Lehmann's and Ritz's bounds from two functions for a well between two plateaus

(a) A particle on the line has H = −d²/dx² + V with V = 36 tanh⁴x + (1/2) tanh³x (ħ²/2m = 1). E₀ < E₁ < … are its levels. Enclose E₀ and E₁ with 2 × 2 matrices.
(b) As in (a), with V = 36 tanh⁴x + 2 tanh³x.
(c) As in (a), with V = 36 tanh⁴x + 4 tanh³x.

Bounds, including those on roots, are rounded outwards (lower ones down, upper ones up). Percentage gaps come from the rounded numbers as printed.

(a) Put t = tanh x ∈ (−1, 1), so that t′ = 1 − t² and V = 36t⁴ + t³/2, which tends to 71/2 on the left and 73/2 on the right.

Let E₂ mean the edge of the continuum if there is no third level. The Rosen–Morse potential V₀ = 30t² has levels eₙ = 30 − (5 − n)² while 5 − n > 0, and a continuum from 30. Since
  V − V₀ + 13/2 = 36t⁴ + t³/2 − 30t² + 13/2 = 36(t² + t/144 − 5/12)² + (t + 1)(121/576 − t/576) + 23/576 ≥ 0
min–max gives E₂ ≥ 21 − 13/2 = 29/2.

Put K = H − 29/2, and take χ₁ = φ = (sech x)^(7/2) and χ₂ = tφ. Then Kχ₁ = (36t⁴ + t³/2 − 63t²/4 − 11)φ and Kχ₂ = (36t⁵ + t⁴/2 − 99t³/4 − 2t)φ. Averaging over the normalized φ², (n + 7)⟨tⁿ⁺¹⟩ = n⟨tⁿ⁻¹⟩, so ⟨t⟩ = 0, ⟨t²⟩ = 1/8, ⟨t³⟩ = 0, ⟨t⁴⟩ = 3/80, ⟨t⁵⟩ = 0, ⟨t⁶⟩ = 1/64, ⟨t⁷⟩ = 0, ⟨t⁸⟩ = 1/128, ⟨t⁹⟩ = 0 and ⟨t¹⁰⟩ = 9/2048. Then
  A₁₁ = (χ₁, Kχ₁) = ⟨36t⁴ + t³/2 − 63t²/4 − 11⟩ = 27/20 − 63/32 − 11 = −1859/160
  A₁₂ = (χ₁, Kχ₂) = ⟨36t⁵ + t⁴/2 − 99t³/4 − 2t⟩ = 3/160
  A₂₂ = (χ₂, Kχ₂) = ⟨36t⁶ + t⁵/2 − 99t⁴/4 − 2t²⟩ = 9/16 − 297/320 − 1/4 = −197/320
  B₁₁ = (Kχ₁, Kχ₁) = ⟨1296t⁸ + 36t⁷ − 4535t⁶/4 − 63t⁵/4 − 8703t⁴/16 − 11t³ + 693t²/2 + 121⟩ = 81/8 − 4535/256 − 26109/1280 + 693/16 + 121 = 5453/40
  B₁₂ = (Kχ₁, Kχ₂) = ⟨1296t⁹ + 36t⁸ − 5831t⁷/4 − 81t⁶/4 − 1251t⁵/16 − 13t⁴/2 + 1215t³/4 + 22t⟩ = 9/32 − 81/256 − 39/160 = −357/1280
  B₂₂ = (Kχ₂, Kχ₂) = ⟨1296t¹⁰ + 36t⁹ − 7127t⁸/4 − 99t⁷/4 + 7497t⁶/16 − 2t⁵ + 99t⁴ + 4t²⟩ = 729/128 − 7127/512 + 7497/1024 + 297/80 + 1/2 = 16943/5120
and the overlaps are S = [[1, 0], [0, 1/8]]. A is negative definite, with determinant 73241/10240.

Write E = 29/2 − s. Ritz's det(A + sS) = 0 is 1280s² − 21176s + 73241 = 0, with roots of at least 11.619 and 4.924. Lehmann's det(B + sA) = 0 is 11718560s² − 200479786s + 738993983 = 0, with roots of at most 11.734 and 5.375. The latter is Ritz's method for 1/K on the vectors Kχ, and gives lower bounds on E₀ and E₁, since K has no third negative level.

So 2.766 ≤ E₀ ≤ 2.881 and 9.125 ≤ E₁ ≤ 9.576, gaps of 1.7% and 6.8% of the numerical spacing. The uncertified numerical values are 2.8274 and 9.4876.

(b) Put t = tanh x ∈ (−1, 1), so that t′ = 1 − t² and V = 36t⁴ + 2t³, which tends to 34 on the left and 38 on the right.

The Rosen–Morse potential V₀ = 30t² + 5t/4 has levels eₙ = 30 − (5 − n)² − (25/64)/(5 − n)² while 5 − n > √10/4, and a continuum from 115/4. Since
  V − V₀ + 27/4 = 36t⁴ + 2t³ − 30t² − 5t/4 + 27/4 = 36(t² + t/36 − 5/12)² + (1 − t)(t/36 + 4/9) + 1/18 ≥ 0
min–max gives E₂ ≥ 12071/576 − 27/4 = 8183/576 > 14.

Put K = H − 14, and take χ₁ = φ = sech⁴x and χ₂ = tφ. Then Kχ₁ = (36t⁴ + 2t³ − 20t² − 10)φ and Kχ₂ = (36t⁵ + 2t⁴ − 30t³)φ. Averaging over the normalized φ², (n + 8)⟨tⁿ⁺¹⟩ = n⟨tⁿ⁻¹⟩, so ⟨t⟩ = 0, ⟨t²⟩ = 1/9, ⟨t³⟩ = 0, ⟨t⁴⟩ = 1/33, ⟨t⁵⟩ = 0, ⟨t⁶⟩ = 5/429, ⟨t⁷⟩ = 0, ⟨t⁸⟩ = 7/1287, ⟨t⁹⟩ = 0 and ⟨t¹⁰⟩ = 7/2431. Then
  A₁₁ = (χ₁, Kχ₁) = ⟨36t⁴ + 2t³ − 20t² − 10⟩ = 12/11 − 20/9 − 10 = −1102/99
  A₁₂ = (χ₁, Kχ₂) = ⟨36t⁵ + 2t⁴ − 30t³⟩ = 2/33
  A₂₂ = (χ₂, Kχ₂) = ⟨36t⁶ + 2t⁵ − 30t⁴⟩ = 60/143 − 10/11 = −70/143
  B₁₁ = (Kχ₁, Kχ₁) = ⟨1296t⁸ + 144t⁷ − 1436t⁶ − 80t⁵ − 320t⁴ − 40t³ + 400t² + 100⟩ = 1008/143 − 7180/429 − 320/33 + 400/9 + 100 = 14632/117
  B₁₂ = (Kχ₁, Kχ₂) = ⟨1296t⁹ + 144t⁸ − 1796t⁷ − 100t⁶ + 240t⁵ − 20t⁴ + 300t³⟩ = 112/143 − 500/429 − 20/33 = −424/429
  B₂₂ = (Kχ₂, Kχ₂) = ⟨1296t¹⁰ + 144t⁹ − 2156t⁸ − 120t⁷ + 900t⁶⟩ = 9072/2431 − 1372/117 + 1500/143 = 54584/21879
and the overlaps are S = [[1, 0], [0, 1/9]]. A is negative definite, with determinant 2336/429.

Write E = 14 − s. Ritz's det(A + sS) = 0 is 1287s² − 19996s + 63072 = 0, with roots of at least 11.136 and 4.4. Lehmann's det(B + sA) = 0 is 4791501s² − 78199780s + 273684320 = 0, with roots of at most 11.238 and 5.083.

So 2.762 ≤ E₀ ≤ 2.864 and 8.917 ≤ E₁ ≤ 9.600, gaps of 1.5% and 10% of the numerical spacing. The uncertified numerical values are 2.8217 and 9.4711.

(c) Put t = tanh x ∈ (−1, 1), so that t′ = 1 − t² and V = 36t⁴ + 4t³, which tends to 32 on the left and 40 on the right.

The Rosen–Morse potential V₀ = 30t² + 5t/3 has levels eₙ = 30 − (5 − n)² − (25/36)/(5 − n)² while 5 − n > √30/6, and a continuum from 85/3. Since
  V − V₀ + 51/8 = 36t⁴ + 4t³ − 30t² − 5t/3 + 51/8 = 36(t² + t/18 − 5/12)² + (1/9)(t + 1)(1 − t) + 1/72 ≥ 0
min–max gives E₂ ≥ 6779/324 − 51/8 = 9427/648 > 29/2.

Put K = H − 29/2, and take χ₁ = φ = e^(−x/2) sech⁴x and χ₂ = tφ. Then Kχ₁ = (36t⁴ + 4t³ − 20t² − 4t − 43/4)φ and Kχ₂ = (36t⁵ + 4t⁴ − 30t³ − 5t² − 3t/4 + 1)φ. Averaging over the normalized φ², (n + 8)⟨tⁿ⁺¹⟩ = n⟨tⁿ⁻¹⟩ − ⟨tⁿ⟩, so ⟨t⟩ = −1/8, ⟨t²⟩ = 1/8, ⟨t³⟩ = −3/80, ⟨t⁴⟩ = 3/80, ⟨t⁵⟩ = −1/64, ⟨t⁶⟩ = 1/64, ⟨t⁷⟩ = −1/128, ⟨t⁸⟩ = 1/128, ⟨t⁹⟩ = −9/2048 and ⟨t¹⁰⟩ = 9/2048. Then
  A₁₁ = (χ₁, Kχ₁) = ⟨36t⁴ + 4t³ − 20t² − 4t − 43/4⟩ = 27/20 − 3/20 − 5/2 + 1/2 − 43/4 = −231/20
  A₁₂ = (χ₁, Kχ₂) = ⟨36t⁵ + 4t⁴ − 30t³ − 5t² − 3t/4 + 1⟩ = −9/16 + 3/20 + 9/8 − 5/8 + 3/32 + 1 = 189/160
  A₂₂ = (χ₂, Kχ₂) = ⟨36t⁶ + 4t⁵ − 30t⁴ − 5t³ − 3t²/4 + t⟩ = 9/16 − 1/16 − 9/8 + 3/16 − 3/32 − 1/8 = −21/32
  B₁₁ = (Kχ₁, Kχ₁) = ⟨1296t⁸ + 288t⁷ − 1424t⁶ − 448t⁵ − 406t⁴ + 74t³ + 446t² + 86t + 1849/16⟩ = 81/8 − 9/4 − 89/4 + 7 − 609/40 − 111/40 + 223/4 − 43/4 + 1849/16 = 2163/16
  B₁₂ = (Kχ₁, Kχ₂) = ⟨1296t⁹ + 288t⁸ − 1784t⁷ − 524t⁶ + 150t⁵ + 210t⁴ + 723t³/2 + 147t²/4 + 65t/16 − 43/4⟩ = −729/128 + 9/4 + 223/16 − 131/16 − 75/32 + 63/8 − 2169/160 + 147/32 − 65/128 − 43/4 = −3963/320
  B₂₂ = (Kχ₂, Kχ₂) = ⟨1296t¹⁰ + 288t⁹ − 2144t⁸ − 600t⁷ + 806t⁶ + 366t⁵ + 78t⁴ − 105t³/2 − 151t²/16 − 3t/2 + 1⟩ = 729/128 − 81/64 − 67/4 + 75/16 + 403/32 − 183/32 + 117/40 + 63/32 − 151/128 + 3/16 + 1 = 663/160
and the overlaps are S = [[1, −1/8], [−1/8, 1/8]]. A is negative definite, with determinant 158319/25600.

Write E = 29/2 − s. Ritz's det(A + sS) = 0 is 400s² − 6600s + 22617 = 0, with roots of at least 11.644 and 4.855. Lehmann's det(B + sA) = 0 is 70364s² − 1221052s + 4628599 = 0, with roots of at most 11.76 and 5.594.

So 2.740 ≤ E₀ ≤ 2.856 and 8.906 ≤ E₁ ≤ 9.645, gaps of 1.8% and 11% of the numerical spacing. The uncertified numerical values are 2.8034 and 9.4178.